Slowest relaxation of a stirred mixture of 4 species

N particles react by
A + C ⇌ 2B, k = 2 forward, 12 back
A + D ⇌ B + C, k = 6 forward, 9 back
B + D ⇌ 2C, k = 4 forward, 1 back
at rates k·nn′/N, or k·n(n − 1)/N for like reactants. Bound the master equation's least nonzero decay rate Δ, over all compositions, as N → ∞.

All bounds are rounded outwards (lower ones down, upper ones up).

Write dp/dt = −Hp/N. Detailed balance holds at A:B:C:D = 3:1:2:1, so H is similar to a sum of positive terms hᵢⱼ, one for each pair of particles. It conserves n(B) + 2n(C) + 3n(D). Two particles: H = [[2,−24], [−2,24]] on AC,BB; H = [[6,−9], [−6,9]] on AD,BC; H = [[4,−2], [−4,2]] on BD,CC; and H = 0 on any other pair. So a pair term has norm 26.

Upper bounds. The fractions obey a′ = −2ac − 6ad + 12b² + 9bc, b′ = 4ac + 6ad − 24b² − 9bc − 4bd + c², c′ = −2ac + 6ad + 12b² − 9bc + 8bd − 2c², d′ = −6ad + 9bc − 4bd + c². Near an equilibrium, linear observables are eigenfunctions up to an error of order 1/√N, so each nonzero eigenvalue x of the linearized dynamics is at least Δ. Among the species present, its matrix is minus the Jacobian. For absent species it is instead minus the rate matrix of one such particle in that background, which counts as lost when a reaction leaves two of them. A search for equilibria with low x gave these examples. By composition A:B:C:D,
1:0:0:0 has [[0,0,0,0], [0,0,0,0], [0,0,2,0], [0,0,0,6]], x²(x − 2)(x − 6) = 0, so Δ ≤ 2.
0:0:0:1 has [[6,0,0,0], [0,4,0,0], [0,0,0,0], [0,0,0,0]], x²(x − 4)(x − 6) = 0, so Δ ≤ 4.
1:2:24:72 has [[480,−264,−16,6], [−528,600,−34,2], [−384,−408,116,−22], [432,72,−66,14]]/99, x²(9801x² − 119790x + 266428) = 0, so Δ ≤ 2.924.
3:1:2:1 has [[10,−42,−3,18], [−14,70,−7,−14], [−2,−14,23,−26], [6,−14,−13,22]]/7, x²(7x² − 125x + 496) = 0, so Δ ≤ 5.952.
3:2:8:8 has [[64,−120,−12,18], [−80,200,−10,−10], [−32,−40,56,−34], [48,−40,−34,26]]/21, x²(21x² − 346x + 1100) = 0, so Δ ≤ 4.303.

Lower bounds. H² sums products of pair terms that coincide (≥ 0), share one particle (T) or are disjoint (R ≥ 0). If T + tR ≥ κH for n particles and some fixed t, averaging over the n-subsets of N particles gives T + tR(n − 3)/(N − 3) ≥ κH(N − 2)/(n − 2). For large N the left side is at most H², so Δ ≥ κ/(n − 2). For n = 3, κ is the least generalized eigenvalue away from the zero mode. On the classes of connected states on which H acts:
AAC,ABB: H = [[4,−24], [−4,24]], T = [[8,−48], [−8,48]], κ = 2
AAD,ABC,BBB: H = [[12,−9,0], [−12,11,−72], [0,−2,72]], T = [[72,−72,648], [−96,186,−4104], [24,−114,3456]], κ² − 54κ + 270 = 0, κ = 27 − 3√51
ABD,ACC,BBC: H = [[10,−2,−18], [−4,6,−24], [−6,−4,42]], T = [[102,52,−618], [104,24,−456], [−206,−76,1074]], 13κ² − 317κ − 740 = 0, κ = −2.146
ACD,BBD,BCC: H = [[8,−24,−18], [−2,32,−2], [−6,−8,20]], T = [[78,−192,−186], [−16,416,−56], [−62,−224,242]], 13κ² − 316κ + 1836 = 0, κ = 9.607
ADD,BCD,CCC: H = [[12,−9,0], [−12,13,−6], [0,−4,6]], T = [[72,−90,54], [−120,142,−78], [48,−52,24]], κ² − 10κ − 12 = 0, κ = 5 − √37
BDD,CCD: H = [[8,−2], [−8,2]], T = [[32,−8], [−32,8]], κ = 4
That proves nothing.
For n = 4, t = 1, κ is the least generalized eigenvalue away from the zero mode. On the worst classes of connected states on which H acts:
AAAC,AABB: H = [[6,−24], [−6,24]], T + R = [[24,−96], [−24,96]], κ = 4
AAAD,AABC,ABBB: H = [[18,−9,0], [−18,13,−72], [0,−4,72]], T + R = [[216,−144,648], [−288,380,−4248], [72,−236,3600]], κ² − 62κ + 564 = 0, κ = 31 − √397
AABD,AACC,ABBC,BBBB: H = [[16,−2,−18,0], [−4,10,−24,0], [−12,−8,44,−144], [0,0,−2,144]], T + R = [[276,104,−762,2592], [208,80,−600,3456], [−508,−200,1686,−23328], [24,16,−324,17280]], 19κ³ − 2889κ² + 71540κ − 4128 = 0, κ = 0.05784
AADD,ABCD,ACCC,BBBD,BBCC: H = [[24,−9,0,0,0], [−24,21,−6,−72,−36], [0,−4,12,0,−24], [0,−2,0,84,−2], [0,−6,−6,−12,62]], T + R = [[432,−270,54,648,324], [−720,740,54,−5256,−2160], [96,36,120,576,−1008], [48,−146,24,5280,−208], [144,−360,−252,−1248,3052]], 29κ⁴ − 3881κ³ + 158988κ² − 1896962κ + 1382184 = 0, κ = 0.7785
ABDD,ACCD,BBCD,BCCC: H = [[20,−2,−18,0], [−8,12,−24,−27], [−12,−4,50,−6], [0,−6,−8,33]], T + R = [[404,20,−942,162], [80,212,−504,−666], [−628,−84,1918,−354], [144,−148,−472,858]], 173κ³ − 12205κ² + 233070κ − 979584 = 0, κ = 5.842
ACDD,BBDD,BCCD,CCCC: H = [[14,−24,−18,0], [−2,40,−2,0], [−12,−16,24,−12], [0,0,−4,12]], T + R = [[228,−384,−366,216], [−32,960,−80,24], [−244,−640,566,−360], [48,64,−120,120]], 16κ³ − 817κ² + 11746κ − 35424 = 0, κ = 4.082
ADDD,BCDD,CCCD: H = [[18,−9,0], [−18,17,−6], [0,−8,6]], T + R = [[216,−180,54], [−360,316,−102], [144,−136,48]], κ² − 20κ + 24 = 0, κ = 10 − 2√19
BDDD,CCDD: H = [[12,−2], [−12,2]], T + R = [[96,−16], [−96,16]], κ = 8
So Δ ≥ 0.0289.

Lower bounds on Δ as n grows. Knabe's version uses only the n-particle gap ε and the pair term's norm, and the other columns are κ/(n − 2):
n | largest matrix | gap ε of H ≥ | Knabe (ε − 26)/(n − 2) | t = 0 | t = 1 | t = 100 | seconds
3 | 3 | 7.36 | none | fails (≈ −2.1) | fails (≈ −2.1) | fails (≈ −2.1) | 0.02
4 | 5 | 9.811 | none | fails (≈ −0.45) | 0.0289 | 0.641 | 0.05
5 | 6 | 12.68 | none | 0.386 | 1.13 | 1.39 | 0.08
7 | 10 | 18.15 | none | 1.18 | 1.959 | 2 | 0.1
10 | 18 | 26.76 | 0.095 | 1.64 | 2 | 2 | 0.2
15 | 36 | 41.19 | 1.16 | 1.89 | 2 | 2 | 0.6
25 | 91 | 69.96 | 1.91 | 2 | 2 | 2 | 6

So Δ = 2 exactly. A worst state (uncertified) at n = 25, t = 100 has mean composition 94:3:3:≈0%, against 100:0:0:0% for the best equilibrium above.